Choosing moments to bound the energy of acridine in the Pariser–Parr–Pople model

The molecule is C₁₃H₉N, with the SMILES c1ccc2nc3ccccc3cc2c1. Its 14 heavy atoms, numbered in that order, have one π orbital each, and the 16 bonds are 1–2–…–14, 1–14, 4–13 and 6–11. The Hamiltonian is H = −t Σ hᵢⱼ + Σ εᵢnᵢ + U Σ nᵢ↑nᵢ↓ + Σ Vᵢⱼ(nᵢ − 1)(nⱼ − 1), where hᵢⱼ = Σσ (c†ᵢσ cⱼσ + h.c.) hops along a bond. Here t = 2.4 eV and U = 8 eV. The site energy εᵢ is −2 eV on nitrogen 5, and 0 elsewhere. The geometry is idealized as flat, with bonds of 1.4 Å and regular rings. The last sum has each pair of atoms once. At r Å apart, Vᵢⱼ is the screened form U/(2√(1 + 0.6117r²)) rounded to 0.01 eV, which at the shortest distances gives 2.70 eV at 1.40 Å, 1.87 eV at 2.42 Å and 1.66 eV at 2.80 Å.

E₀ is the lowest energy of this finite lattice model with 14 π electrons. Which of nine families of constraints raise a lower bound on it most cheaply?

Bounds are rounded outwards (lower ones down, upper ones up), and in the table of candidates, shares between 1.5% and 2% are rounded down. Unless stated otherwise, gaps and percentages come from the printed numbers.

The Hückel levels are −6.079, −4.800, −3.923, −3.394, −2.400 (twice), −1.389, 0.665, 2.400 (twice), 3.065, 3.394, 4.800 and 5.662 eV, so 14 free electrons close a shell below a gap of 2.054 eV, at a total of −48.77 eV. With the interaction, the best determinant found, which breaks spin symmetry with |n↑ − n↓| up to 0.42, gives E₀ ≤ −29.570 eV, and a matrix-product state of bond dimension 200 gives E₀ ≤ −32.251 eV. Their difference, 2.681 eV, serves as the correlation energy.

A ground state makes the matrix ⟨A†B⟩ positive semidefinite for A, B in any list of operators, and has ⟨A†(Σnᵢ − 14)⟩ = 0, so the least ⟨H⟩ under these conditions is a lower bound. The first list has 1, cᵢσ, nᵢ, nᵢ↑nᵢ↓, cᵢ↑cᵢ↓, the spins Sᵢ and their adjoints. Averaging over spin rotations and the symmetry (1↔9, 2↔8, 3↔7, 4↔6, 10↔14, 11↔13) leaves 353 unknown moments, and the bound is −48.353 eV. No state has the optimal moments found. They make atom 4 empty, single and double with probabilities p₀ = 0.000, p₁ = 1.000 and p₂ = 0.000, for which Cauchy–Schwarz limits √(⟨h₃₄⟩² + ⟨h₄₅⟩² + ⟨h₄,₁₃⟩²) to √(8p₁)(√p₀ + √p₂) = 0.00, yet they have √(1.071² + 1.212² + 0.970²) = 1.89.

At atom 4 the equations of motion are
  [c₄↑, H] = −2.4c₃↑ − 2.4c₅↑ − 2.4c₁₃↑ + 8n₄↓c₄↑ + φc₄↑,
  [n₄↓c₄↑, H] = 8n₄↓c₄↑ + φn₄↓c₄↑ − 2.4(n₄↓c₃↑ − S⁻₄c₃↓ + c†₃↓c₄↑c₄↓) − 2.4(n₄↓c₅↑ − S⁻₄c₅↓ + c†₅↓c₄↑c₄↓) − 2.4(n₄↓c₁₃↑ − S⁻₄c₁₃↓ + c†₁₃↓c₄↑c₄↓),
where φ = 2.7(n₃ − 1) + 2.7(n₅ − 1) + 2.7(n₁₃ − 1) + 1.87(n₂ − 1) + … is the potential of the other atoms.
They suggest some of these nine candidates, each taken together with adjoints, spin-rotated images and i ↔ j:
- Hubbard operators: nᵢ↓cᵢ↑ on the 14 atoms
- hops: Σσ c†ᵢσ cⱼσ on the 16 bonds
- spin-flip hops: c†ᵢ↑cⱼ↓ on the 16 bonds
- spin-dressed electrons: Sᶻᵢcⱼ↑ + S⁻ᵢcⱼ↓ on the 16 bonds
- charge-dressed electrons: nᵢcⱼ↑ on the 16 bonds
- spin-dressed Hubbard operators: Sᶻᵢ(nⱼ↓ − ½)cⱼ↑ + S⁻ᵢ(nⱼ↑ − ½)cⱼ↓ on the 16 bonds
- two-site density matrices: ρ ⪰ 0 on the 16 bonds
- three-site density matrices: ρ ⪰ 0 on the 22 connected triples
- stationarity conditions: ⟨[H, A†B]⟩ = 0, true of any eigenstate, for A and B of the form cᵢ↑ or nᵢ↓cᵢ↑

Each round tries every candidate left. The table gives the share of the remaining gap that it closes, and in brackets the moments that it adds. Of those that close at least 2% and a third of the round's largest share, the best per added moment is kept. A row ends when its family is kept, and too large means over 3500 moments. We stop after five rounds. Figures for sets whose bounds aren't printed use unrounded values.

candidate | round 1 | round 2 | round 3 | round 4 | round 5
Hubbard operators | 79% (141)
hops | 39% (336) | 17% (320) | 4% (298) | 14% (286)
spin-flip hops | 0.2% (240) | 0% (224) | 0% (224) | 2% (190) | 15% (178)
spin-dressed electrons | 0% (454) | 21% (622) | 31% (1024)
charge-dressed electrons | 48% (454) | 42% (622)
spin-dressed Hubbard operators | 0% (498) | 8% (622) | 15% (1080) | too large | too large
two-site density matrices | 24% (24) | 1.7% (0) | 0% (0) | 0% (0) | 8% (0)
three-site density matrices | 60% (822) | 23% (764) | 7% (640) | 11% (506) | 26% (472)
stationarity conditions | 0% (178) | 0% (178) | 0% (178) | 0% (178) | <0.1% (170)

round | added | moments | largest block | seconds for the kept set | E₀ ≥ | gap/correlation energy
1 | Hubbard operators | 494 | 16 | 0.3 | −35.668 | 127%
2 | charge-dressed electrons | 1116 | 32 | 1.9 | −34.243 | 74%
3 | spin-dressed electrons | 2140 | 48 | 13 | −33.624 | 51%
4 | hops | 2426 | 48 | 19 | −33.429 | 44%
5 | spin-flip hops | 2604 | 48 | 20 | −33.251 | 37%

The spin-dressed electrons work together with the Hubbard operators: they raise the bound by under 0.001 eV in round 1, but by 0.715 eV in round 2. Once the Hubbard operators are in, the gain from three-site density matrices falls from 9.704 eV to 0.774 eV. Leaving one family out of the final set multiplies its gap by 2.1 (Hubbard operators), 1.38 (charge-dressed electrons), 1.67 (spin-dressed electrons), 1.34 (hops) and 1.18 (spin-flip hops).

Here are some uncertified moments of the optima found, beside the symmetry-averaged trial state's. Spin correlations are left out where the energy needn't fix them yet.

moment | round 1 | round 2 | round 5 | trial state
⟨n₁⟩ | 0.998 | 0.995 | 0.996 | 0.998
⟨n₂⟩ | 0.993 | 0.992 | 0.991 | 0.991
⟨n₃⟩ | 0.994 | 0.994 | 0.996 | 0.996
⟨n₄⟩ | 0.953 | 0.957 | 0.954 | 0.949
⟨n₅⟩ | 1.167 | 1.172 | 1.179 | 1.181
⟨n₁₀⟩ | 0.994 | 0.992 | 0.995 | 0.998
⟨n₁₁⟩ | 0.995 | 0.995 | 0.994 | 0.997
⟨n₁↑n₁↓⟩ | 0.152 | 0.149 | 0.156 | 0.169
⟨n₂↑n₂↓⟩ | 0.151 | 0.148 | 0.153 | 0.166
⟨n₃↑n₃↓⟩ | 0.139 | 0.141 | 0.153 | 0.164
⟨n₄↑n₄↓⟩ | 0.155 | 0.155 | 0.160 | 0.167
⟨n₅↑n₅↓⟩ | 0.235 | 0.241 | 0.260 | 0.274
⟨n₁₀↑n₁₀↓⟩ | 0.140 | 0.140 | 0.152 | 0.165
⟨n₁₁↑n₁₁↓⟩ | 0.171 | 0.171 | 0.177 | 0.189
⟨h₁₂⟩ | 1.174 | 1.149 | 1.110 | 1.070
⟨h₁,₁₄⟩ | 1.298 | 1.289 | 1.323 | 1.386
⟨h₂₃⟩ | 1.299 | 1.290 | 1.323 | 1.386
⟨h₃₄⟩ | 1.052 | 1.046 | 1.028 | 0.977
⟨h₄₅⟩ | 1.107 | 1.102 | 1.109 | 1.120
⟨h₄,₁₃⟩ | 0.955 | 0.933 | 0.946 | 0.979
⟨h₁₀,₁₁⟩ | 1.054 | 1.048 | 1.025 | 0.974
⟨S₁·S₂⟩ | – | – | −0.226 | −0.190
⟨S₁·S₁₄⟩ | – | – | −0.313 | −0.321
⟨S₂·S₃⟩ | – | – | −0.312 | −0.320
⟨S₃·S₄⟩ | – | – | −0.183 | −0.151
⟨S₄·S₅⟩ | – | – | −0.203 | −0.196
⟨S₄·S₁₃⟩ | – | – | −0.136 | −0.144

With the multipliers checked in interval arithmetic, the families kept give −33.251 ≤ E₀ ≤ −32.251 eV.